Two strictly correlated electrons in a nanocrystal of 15 cubes

In continuous space, the density ρ is constant on unit cubes, listed with their lowest corners: A (1,0,0) 0.1, B (2,0,0) 0.1, C (0,0,1) 0.1, D (1,0,1) 0.1, E (0,1,1) 0.1, F (1,1,1) 0.1, G (2,1,1) 0.3, H (1,0,2) 0.1, J (0,1,2) 0.1, K (1,1,2) 0.2, L (0,2,2) 0.1, M (1,0,3) 0.1, P (1,1,3) 0.3, Q (1,0,4) 0.1, R (1,1,4) 0.1. Pairs at distance d repel with w = 1/d. V is the least mean repulsion of any plan, a joint distribution of the 2 positions with density ρ.

Bounds on V are rounded outwards (lower ones down, upper ones up). Gaps come from the printed numbers.

With ∫rρ = (3, 2.4, 4.7) and ∫r²ρ = 23.00, the mean d² of a pair is at most 2(23.00 − 36.85/2) = 9.15, which would need a fixed centre of mass. As w is falling and convex in d², V ≥ 0.330.

A plan on cell centres becomes a continuous one, with the same distances, when all particles slide together across their cells. This one gives V ≤ 0.410:
probability | cells | d² | repulsion, rounded
0.1 | AK | 5 | 0.447
0.1 | BK | 6 | 0.408
0.1 | CP | 6 | 0.408
0.1 | DR | 10 | 0.316
0.1 | EM | 6 | 0.408
0.1 | FQ | 10 | 0.316
0.1 | GJ | 5 | 0.447
0.2 | GP | 5 | 0.447
0.1 | HL | 5 | 0.447

For a lower bound, take any plan and round each coordinate up or down at random, independently and without bias, to a mesh of spacing h. That adds a variance of h²/6 on average, so if w″ ≤ κ the repulsion rises by at most κh²/6 for each pair and axis, or κh²/2 in all. Lowering 1/d to (3c² − d²)/(2c³) for d < c makes κ = 2/c³. Whatever the plan, each cell's weight goes equally to its corners, giving node occupations m. So for any potential u on the nodes, the rounded plan costs at least the mesh bound, Σmu + min(repulsion − Σu), minimized over all their configurations. For h = 1 and c = 2.8, with an optimal u rounded:
y = 0, z = 0, x = 1, 2, 3: m = 0.0125, 0.025, 0.0125; u = 0.03, 0.03, 0.005
y = 1, z = 0, x = 1, 2, 3: m = 0.0125, 0.025, 0.0125; u = 0.052, 0.054, 0.015
y = 0, z = 1, x = 0, 1, 2, 3: m = 0.0125, 0.0375, 0.0375, 0.0125; u = 0.051, 0.096, 0.096, 0.051
y = 1, z = 1, x = 0, 1, 2, 3: m = 0.025, 0.0625, 0.0875, 0.05; u = 0.089, 0.13, 0.145, 0.091
y = 2, z = 1, x = 0, 1, 2, 3: m = 0.0125, 0.025, 0.05, 0.0375; u = 0.069, 0.115, 0.13, 0.071
y = 0, z = 2, x = 0, 1, 2: m = 0.0125, 0.0375, 0.025; u = 0.093, 0.161, 0.147
y = 1, z = 2, x = 0, 1, 2, 3: m = 0.0375, 0.1, 0.1, 0.0375; u = 0.144, 0.226, 0.223, 0.125
y = 2, z = 2, x = 0, 1, 2, 3: m = 0.0375, 0.075, 0.075, 0.0375; u = 0.126, 0.203, 0.196, 0.108
y = 3, z = 2, x = 0, 1: m = 0.0125, 0.0125; u = 0.066, 0.105
y = 0, z = 3, x = 1, 2: m = 0.025, 0.025; u = 0.139, 0.132
y = 1, z = 3, x = 0, 1, 2: m = 0.0125, 0.1, 0.0875; u = 0.122, 0.198, 0.2
y = 2, z = 3, x = 0, 1, 2: m = 0.025, 0.0875, 0.0625; u = 0.112, 0.173, 0.173
y = 3, z = 3, x = 0, 1: m = 0.0125, 0.0125; u = 0.046, 0.09
y = 0, z = 4, x = 1, 2: m = 0.025, 0.025; u = 0.073, 0.066
y = 1, z = 4, x = 1, 2: m = 0.075, 0.075; u = 0.107, 0.122
y = 2, z = 4, x = 1, 2: m = 0.05, 0.05; u = 0.092, 0.107
y = 0, z = 5, x = 1, 2: m = 0.0125, 0.0125; u = 0.007, 0
y = 1, z = 5, x = 1, 2: m = 0.025, 0.025; u = 0.029, 0.026
y = 2, z = 5, x = 1, 2: m = 0.0125, 0.0125; u = 0.014, 0.011
Rounded down, Σmu is 0.2674 and the minimum is 0.0639, with particles at (1, 1, 2) and (2, 1, 2).

Finer meshes, with upper bounds from sliding plans across cells of side h (the best of which stands for V in gap/V), give
h | nodes | c | mesh bound | κh²/2, rounded up | V ≥ | V ≤ | gap/V | time
1 | 53 | 2.8 | 0.331 | 0.046 | 0.285 | 0.410 | 34% | 0.02 s
1/2 | 247 | 2.7 | 0.352 | 0.013 | 0.339 | 0.377 | 10% | 0.1 s
1/3 | 673 | 2.6 | 0.3582 | 0.0064 | 0.3518 | 0.3700 | 4.9% | 0.6 s
1/4 | 1421 | 2.6 | 0.3598 | 0.0036 | 0.3562 | 0.3681 | 3.2% | 2 s

Averages over the finest plan (uncertified):
one electron in | its partner's position | distance
A, around (1.5, 0.5, 0.5) | (1.5, 1.5, 3.1) | 2.9
B, around (2.5, 0.5, 0.5) | (1.2, 1.5, 2.7) | 2.9
C, around (0.5, 0.5, 1.5) | (2.0, 1.7, 2.9) | 2.6
D, around (1.5, 0.5, 1.5) | (1.3, 1.9, 3.6) | 2.7
E, around (0.5, 1.5, 1.5) | (1.9, 1.0, 3.3) | 2.6
F, around (1.5, 1.5, 1.5) | (1.5, 0.9, 4.2) | 2.9
G, around (2.5, 1.5, 1.5) | (0.8, 1.1, 3.0) | 2.6
H, around (1.5, 0.5, 2.5) | (1.2, 2.3, 2.2) | 2.5
J, around (0.5, 1.5, 2.5) | (2.7, 1.2, 1.7) | 2.6
K, around (1.5, 1.5, 2.5) | (1.6, 0.5, 1.8) | 2.8
L, around (0.5, 2.5, 2.5) | (1.8, 0.5, 2.2) | 2.6
M, around (1.5, 0.5, 3.5) | (1.6, 1.8, 1.5) | 2.7
P, around (1.5, 1.5, 3.5) | (1.5, 0.8, 1.1) | 2.8
Q, around (1.5, 0.5, 4.5) | (1.5, 1.6, 1.9) | 2.9
R, around (1.5, 1.5, 4.5) | (1.5, 1.1, 1.8) | 2.9